Barta and Temple with polynomials for a Coulomb potential in a ball

(a) A particle in the unit ball, with ψ = 0 on the boundary, has H = −∇² + V with V = −1/r (ħ²/2m = 1). E₀ is its lowest energy with angular momentum ℓ = 1. Enclose E₀.
(b) As in (a), with V = −3/r.
(c) As in (a), with V = −6/r.

Bounds are rounded outwards (lower ones down, upper ones up), the second level without V is rounded down, and energy variances are rounded up. Gaps and percentages come from the rounded numbers as printed.

(a) Writing ψ = rYf(r), with Y a spherical harmonic, makes f a radial function in 5 dimensions, with ∇²f = f″ + 4f′/r and weight r⁴.

If f > 0 inside, Barta's inequality gives E₀ ≥ inf U, where U = Hf/f.

For f = (1 − r)(1 − r/2) = 1 − 3r/2 + r²/2, Hf = 5/r − 7/2 − r/2, and
  r(2 − r)(1 − r)(U − 16) = 10 − 39r + 47r² − 16r³ = (r − 7/12)²(82/3 − 16r) + (r − 5/6)² + 1/216 ≥ 0
so E₀ ≥ 16.

For f = (1 − r)(1 − r²/2) = 1 − r − r²/2 + r³/2, Hf = 3/r + 6 − 17r/2 − r²/2, and
  r(2 − r²)(U − 86/5) = 6 − 82r/5 + r² + 86r³/5 = (r − 1/2)²(51/5 + 86r/5) + 8(r − 21/32)² + 3/640 ≥ 0
so E₀ ≥ 86/5 = 17.2.

Without V the second level of this sector is j² > 59, with j the second zero of the Bessel function of order 3/2. As for hydrogen, −(1/25)∇² − 1/r ≥ −(1/4)²/(1/25) = −25/16, which leaves 24/25 of the kinetic energy. So H's second level is E₁ ≥ 1416/25 − 25/16 > 55 = ρ. If E₁ ≥ ρ, then (H − E₀)(H − ρ) ≥ 0, so a state of mean energy η < ρ and variance σ² gives Temple's bounds η − σ²/(ρ − η) ≤ E₀ ≤ η.

For f = 1 − r − r²/2 + r³/2, (H − 18)f = 3/r − 12 + 19r/2 + 17r²/2 − 9r³. Averaging over the normalized measure, ⟨rⁿ⟩ = 5/(n + 5). Then
  ‖f‖² = ⟨1 − 2r + 2r³ − 3r⁴/4 − r⁵/2 + r⁶/4⟩ = 1 − 5/3 + 5/4 − 5/12 − 1/4 + 5/44 = 1/33
  (f, (H − 18)f) = ⟨3/r − 15 + 20r + 13r²/2 − 113r³/4 + 19r⁴/2 + 35r⁵/4 − 9r⁶/2⟩ = 15/4 − 15 + 50/3 + 65/14 − 565/32 + 95/18 + 35/8 − 45/22 = 235/22176
  ‖(H − 18)f‖² = ⟨9/r² − 72/r + 201 − 177r − 671r²/4 + 755r³/2 − 395r⁴/4 − 153r⁵ + 81r⁶⟩ = 15 − 90 + 201 − 295/2 − 3355/28 + 3775/16 − 1975/36 − 153/2 + 405/11 = 811/11088
so η = 18 + (235/22176)/(1/33) = 12331/672 and σ² = (811/11088)/(1/33) − (235/672)² < 2.3. Thus E₀ ≥ 12331/672 − 2.3/(55 − 12331/672) > 18.286.

So 18.286 ≤ E₀ ≤ 18.350, a gap of 0.32% of the kinetic energy (20.2). Numerically (uncertified) E₀ ≈ 18.3294. On the same scale the lower bounds 16.000, 17.200 and 18.286 miss it by 12%, 5.6% and 0.21%, and the upper by 0.10%.

(b) For f = (1 − r)(1 − 2r/3) = 1 − 5r/3 + 2r²/3, Hf = 11/(3r) − 5/3 − 2r, and
  r(3 − 2r)(U − 202/15) = 11 − 172r/5 + 404r²/15 = (404/15)(r − 129/202)² + 8/505 ≥ 0
so E₀ ≥ 202/15 > 13.466.

As for hydrogen, −(1/8)∇² − 3/r ≥ −(3/4)²/(1/8) = −9/2, which leaves 7/8 of the kinetic energy. So H's second level is E₁ ≥ 413/8 − 9/2 > 47 = ρ.

For f = 1 − r − r²/2 + r³/2, (H − 15)f = 1/r − 7 + 15r/2 + 6r² − 15r³/2. Averaging over the normalized measure, ⟨rⁿ⟩ = 5/(n + 5). Then
  ‖f‖² = ⟨1 − 2r + 2r³ − 3r⁴/4 − r⁵/2 + r⁶/4⟩ = 1 − 5/3 + 5/4 − 5/12 − 1/4 + 5/44 = 1/33
  (f, (H − 15)f) = ⟨1/r − 8 + 14r + 5r²/2 − 83r³/4 + 33r⁴/4 + 27r⁵/4 − 15r⁶/4⟩ = 5/4 − 8 + 35/3 + 25/14 − 415/32 + 55/12 + 27/8 − 75/44 = −31/2464
  ‖(H − 15)f‖² = ⟨1/r² − 14/r + 64 − 93r − 171r²/4 + 195r³ − 153r⁴/2 − 90r⁵ + 225r⁶/4⟩ = 5/3 − 35/2 + 64 − 155/2 − 855/28 + 975/8 − 85/2 − 45 + 1125/44 = 137/1848
so η = 15 + (−31/2464)/(1/33) = 3267/224 and σ² = (137/1848)/(1/33) − (93/224)² < 2.28. Thus E₀ ≥ 3267/224 − 2.28/(47 − 3267/224) > 14.514.

So 14.514 ≤ E₀ ≤ 14.585, a gap of 0.35% of the kinetic energy (20.3). Numerically (uncertified) E₀ ≈ 14.5397. On the same scale the lower bounds 13.466 and 14.514 miss it by 5.3% and 0.13%, and the upper by 0.22%.

(c) For f = (1 − r)(1 − 2r/3) = 1 − 5r/3 + 2r²/3, Hf = 2/(3r) + 10/3 − 4r, and
  r(3 − 2r)(U − 23/3) = 2 − 11r + 46r²/3 = (46/3)(r − 33/92)² + 5/184 ≥ 0
so E₀ ≥ 23/3 > 7.6666.

For f = (1 − r)(1 − 4r/5 + r²/10) = 1 − 9r/5 + 9r²/10 − r³/10, Hf = 6/(5r) + 9/5 − 18r/5 + 3r²/5, and
  r(10 − 8r + r²)(U − 65/8) = 12 − 205r/4 + 59r² − 65r³/8 = (r − 1/2)²(343/8 − 65r/8) + 8(r − 203/512)² + 775/32768 ≥ 0
so E₀ ≥ 65/8 = 8.125.

As for hydrogen, −(1/4)∇² − 6/r ≥ −(3/2)²/(1/4) = −9, which leaves 3/4 of the kinetic energy. So H's second level is E₁ ≥ 177/4 − 9 > 35 = ρ.

For f = 1 − 9r/5 + 9r²/10 − r³/10, (H − 9)f = 6/(5r) − 36/5 + 63r/5 − 15r²/2 + 9r³/10. Averaging over the normalized measure, ⟨rⁿ⟩ = 5/(n + 5). Then
  ‖f‖² = ⟨1 − 18r/5 + 126r²/25 − 86r³/25 + 117r⁴/100 − 9r⁵/50 + r⁶/100⟩ = 1 − 3 + 18/5 − 43/20 + 13/20 − 9/100 + 1/220 = 4/275
  (f, (H − 9)f) = ⟨6/(5r) − 234/25 + 666r/25 − 1839r²/50 + 1323r³/50 − 963r⁴/100 + 39r⁵/25 − 9r⁶/100⟩ = 3/2 − 234/25 + 111/5 − 1839/70 + 1323/80 − 107/20 + 39/50 − 9/220 = −149/30800
  ‖(H − 9)f‖² = ⟨36/(25r²) − 432/(25r) + 2052/25 − 4986r/25 + 6723r²/25 − 5049r³/25 + 7893r⁴/100 − 27r⁵/2 + 81r⁶/100⟩ = 12/5 − 108/5 + 2052/25 − 831/5 + 6723/35 − 5049/40 + 877/20 − 27/4 + 81/220 = 137/15400
so η = 9 + (−149/30800)/(4/275) = 3883/448 and σ² = (137/15400)/(4/275) − (149/448)² < 0.501. Thus E₀ ≥ 3883/448 − 0.501/(35 − 3883/448) > 8.6483.

So 8.6483 ≤ E₀ ≤ 8.6675, a gap of 0.093% of the kinetic energy (20.7). Numerically (uncertified) E₀ ≈ 8.66251. On the same scale the lower bounds 7.6666, 8.1250 and 8.6483 miss it by 4.8%, 2.6% and 0.069%, and the upper by 0.024%.